Weighted cluster bounds for the pair-hopping model on a chain with triangles and five sites per cell at n = 7/5

Spin-½ electrons move on an infinite one-dimensional lattice with sites A, B, C, D and E in each cell. Each cell's bonds, with the far end's cell offset in brackets, are of four types:
  α: A–B
  β: A–D, B–D
  γ: C–E
  δ: D–E, C–D(1)
Coordination numbers are 2 for A, B, C and E, and 4 for D.

  H = Σ_bonds [−t T_ij − W P_ij] + Σ_sites U d_i,

with T_ij = Σ_σ (c†_iσ c_jσ + h.c.), n_i = n_i↑ + n_i↓, d_i = n_i↑ n_i↓ and P_ij = c†_i↑ c†_i↓ c_j↓ c_j↑ + h.c. Here t = 1, W = 0.5 and U = −2. There are n = 7/5 electrons per site, or 7 per cell, and e is the ground-state energy per site. How well do clusters of 2 to 8 sites bound e from below?

Bounds are rounded outwards (lower ones down, upper ones up), and levels are rounded down unless marked “about”. Unless stated otherwise, gaps and percentages come from the printed numbers.

Single bonds. Sharing each site's terms equally among its bonds writes H − μ Σ n_i, with μ = 1, as a sum of two-site operators h.
  α, 1 per cell (1 = A, 2 = B): h = −T_12 − 0.5 P_12 − (d_1 + d_2) − 0.5(n_1 + n_2). With N = 0 to 4 electrons the lowest levels are 0, −1.5, −1.75 − 0.25√73 ≥ −3.8861, −3.5 and −4.
  β, 2 per cell (1 = A, 2 = D): h = −T_12 − 0.5 P_12 − d_1 − 0.5 d_2 − 0.5 n_1 − 0.25 n_2. The levels are 0, −0.375 − 0.125√65 ≥ −1.3828, −3.5350, −1.875 − 0.125√73 ≥ −2.9431 and −3.
  γ, 1 per cell (1 = C, 2 = E): the same h as α.
  δ, 2 per cell (1 = D, 2 = E): h = −T_12 − 0.5 P_12 − 0.5 d_1 − d_2 − 0.25 n_1 − 0.5 n_2. The levels are 0, −0.375 − 0.125√65 ≥ −1.3828, −3.5350, −1.875 − 0.125√73 ≥ −2.9431 and −3.
A cell has ⟨Σ n_i⟩ = 7, so e ≥ [−4 + 2 × (−3.535) − 4 + 2 × (−3.535) + 1 × 7]/5 = −3.0280.

Upper bounds come from trial states. Uncorrelated sites, filled at random so as to minimize just the on-site terms, have energy −1.4. A BCS state (on-site pair amplitudes up to 0.35) gives e ≤ −2.1775. Matrix-product states of bond dimension 16, 40 and 100 give e ≤ −2.2259, −2.2304 and −2.2313. A gap is the distance from a lower bound to −2.2313, relative to the energy −1.4 + 2.2313 = 0.8313 gained over the uncorrelated sites.

Anderson's clusters. Averaging a ground state over the lattice's symmetries keeps its energy and gives equivalent terms equal means. The equivalent sites are A ~ B and C ~ E. So if a cluster operator h has the same total coefficient, for each type of term, as one cell of H − μ Σ n_i, then 5e − 7μ = ⟨h⟩, which is at least the lowest level λ of h over all sectors of particle number and Sᶻ. Each bound has its own best μ, and a cluster's means refer to a mixture of the lowest states of h with the right density. Several clusters (I, II, …) may share h, and then their λ add. In equal sharing, each of them counts once for every symmetric copy that it has per cell. The table gives the lower bound on e when each total is shared equally, and when the shares are optimized. Sites are named by position, so B1 is site B of cell 1.
row | sites | shape | bonds | largest sector | equal weights | optimized | gap | seconds
(a) | A0 B0 D0; C0 D0 E0 | triangle; path | 1α 2β; 1γ 1δ | 9 | −2.7043 | −2.5247 | 35% | 0.1
(b) | A0 B0 D0 E0; A0 C0 D0 E0 | triangle, one dangling site; path | 1α 2β 1δ; 1β 1γ 1δ | 36 | −2.6559 | −2.4192 | 23% | 0.2
(c) | A0 B0 D0 E0; C0 D0 E0 D1 | triangle, one dangling site; path | 1α 2β 1δ; 1γ 2δ | 36 | −2.4997 | −2.3876 | 19% | 0.2
(d) | A0 B0 C0 D0 E0 | triangle, two dangling sites | 1α 2β 1γ 1δ | 100 | −2.4783 | −2.3623 | 16% | 0.1
(e) | C0 E0 A1 B1 D1 E1 | triangle, three dangling sites | 1α 2β 1γ 2δ | 400 | −2.3322 | −2.2727 | 5.0% | 0.4
(f) | C0 E0 A1 B1 C1 D1 E1 | triangle, four dangling sites | 1α 2β 2γ 2δ | 1225 | −2.3002 | −2.2582 | 3.2% | 0.9
(g) | A0 B0 C0 D0 E0 A1 B1 D1 | two triangles | 2α 4β 1γ 2δ | 4900 | −2.3402 | −2.3402 | 13% | 2
(h) | C0 D0 E0 A1 B1 C1 D1 E1 | triangle, five dangling sites | 1α 2β 2γ 3δ | 4900 | −2.3519 | −2.2478 | 2.0% | 10
With equal weights (g) and (h) each lose to some smaller cluster. Optimized, (e) with 6 sites beats every equal-weight row. At equal size, optimized (h) beats (g) despite having fewer bonds.

Number the sites as listed, from 1. Row (a) has bonds α 12, β 13 23 in I and γ 13, δ 23 in II. Its optimized weights, at μ = 0.19, round to
  h on I = −T_12 − 2(T_13 + T_23)/2 − 0.5 P_12 − (P_13 + P_23)/2 − 4(d_1 + d_2)/2 + 0.88 d_3 − 0.38(n_1 + n_2)/2 − 1.25 n_3.
  h on II = −T_13 − 2 T_23 − 0.5 P_13 − P_23 + 0.24 d_1 − 4.24 d_3 − 2.88 d_2 − 0.11 n_1 − 0.27 n_3 + 1.06 n_2.
With 0, 1, 2, … electrons the lowest levels are about 0.00, −2.63, −5.96, −5.85, −6.865, −6.60, −6.38 on I; 0.00, −2.06, −7.083, −7.086, −7.089, −5.96, −5.52 on II. The proved minima give e ≥ [−6.8653 − 7.0886 + 0.19 × 7]/5 ≥ −2.5248. A separate certificate, not shown, has less rounded coefficients, and its own minima over all particle numbers give −2.5247.

Row (d) has bonds α 12, β 14 24, γ 35, δ 45. Its optimized weights, at μ = −0.11, round to
  h = −T_12 − 2(T_14 + T_24)/2 − T_35 − 2 T_45 − 0.5 P_12 − (P_14 + P_24)/2 − 0.5 P_35 − P_45 − 4(d_1 + d_2)/2 + 0.53 d_3 − 4.53 d_5 − 2 d_4 + 0.22(n_1 + n_2)/2 − 0.5 n_3 + 0.72 n_5 + 0.11 n_4.
The levels are about 0.00, −2.54, −6.85, −8.13, −10.56, −10.84, −11.041, −11.043, −11.041, −9.41, −8.90. The proved minimum gives e ≥ [−11.0429 − 0.11 × 7]/5 ≥ −2.3626. A separate certificate with less rounded coefficients gives −2.3623.

Row (e) has bonds α 34, β 35 45, γ 12, δ 15 56. Its optimized weights, at μ = −0.09, round to
  h = −T_34 − 2(T_35 + T_45)/2 − T_12 − 1.44 T_15 − 0.56 T_56 − 0.5 P_34 − (P_35 + P_45)/2 − 0.5 P_12 − 0.52 P_15 − 0.48 P_56 − 4(d_3 + d_4)/2 − 4.8 d_1 + 0.22 d_2 + 0.58 d_6 − 2 d_5 + 0.18(n_3 + n_4)/2 + 1.38 n_1 − 0.71 n_2 − 0.49 n_6 + 0.09 n_5.
The levels are about 0.00, −2.26, −5.81, −7.06, −9.22, −9.84, −10.51, −10.64, −10.732, −10.738, −10.738, −9.52, −9.10. The proved minimum gives e ≥ [−10.7383 − 0.09 × 7]/5 ≥ −2.2737. A separate certificate with less rounded coefficients gives −2.2727.

Row (f) has bonds α 34, β 36 46, γ 12 57, δ 16 67. In its certificate, at μ = −0.19, h is the sum over rows of the coefficient times the average of the operators.
operators | equal share | mean at equal shares (uncertified) | optimized coefficient, rounded
d_i on C and E, total −4:
  d_1, d_7 | 1/2 | 0.55 | −4.33
  d_2, d_5 | 1/2 | 0.85 | 0.33
n_i on C and E, total 0.38:
  n_1, n_7 | 1/2 | 1.32 | 1.01
  n_2, n_5 | 1/2 | 1.77 | −0.63
The terms that leave no choice add −T_34 − 2(T_36 + T_46)/2 − (T_12 + T_57)/2 − 2(T_16 + T_67)/2 − 4(d_3 + d_4)/2 − 2 d_6 − 0.5 P_34 − (P_36 + P_46)/2 − 0.5(P_12 + P_57)/2 − (P_16 + P_67)/2 + 0.38(n_3 + n_4)/2 + 0.19 n_6.
The levels are about 0.00, −2.13, −5.50, −6.21, −7.76, −8.36, −9.54, −9.73, −9.968, −9.87, −9.960, −9.82, −9.80, −8.39, −8.10. The proved minimum gives e ≥ [−9.9685 − 0.19 × 7]/5 = −2.2597. A separate certificate with less rounded coefficients gives −2.2582. Equal weights let ⟨n_2⟩ exceed ⟨n_1⟩ by 0.45, and the optimum brings both to about 1.43.

Reweighting (f) gains 0.0420, or 61% of its gap at equal weights. By the unrounded bounds of separate runs, reweighting only d_i gives 77% of that gain and only n_i gives 53%.

The gap 0.0269 of (f) splits among the terms of H by the difference of their uncertified means:
term | coefficient per site | mean in the bound | in the best trial state | part of the gap
T_ij on α bonds | −0.2 | 0.4346 | 0.5465 | −0.0224
T_ij on β bonds | −0.4 | 0.5587 | 0.5946 | −0.0144
T_ij on γ bonds | −0.2 | 0.8438 | 0.6110 | 0.0466
T_ij on δ bonds | −0.4 | 0.9601 | 0.8934 | 0.0267
d_i on A and B | −0.8 | 0.7154 | 0.6639 | 0.0412
d_i on C and E | −0.8 | 0.6074 | 0.6725 | −0.0521
d_i on D | −0.4 | 0.3820 | 0.3771 | 0.0020
P_ij on α bonds | −0.1 | 0.2948 | 0.3506 | −0.0056
P_ij on β bonds | −0.2 | 0.2824 | 0.3140 | −0.0063
P_ij on γ bonds | −0.1 | 0.2943 | 0.2125 | 0.0082
P_ij on δ bonds | −0.2 | 0.3430 | 0.3281 | 0.0030

Result: −2.2478 ≤ e ≤ −2.2313, a gap of 2.0%. The lower bound comes from row (h), by a separate certificate that is not shown. The best mean-field energy found, −2.1775, is too high by 0.0538 to 0.0703.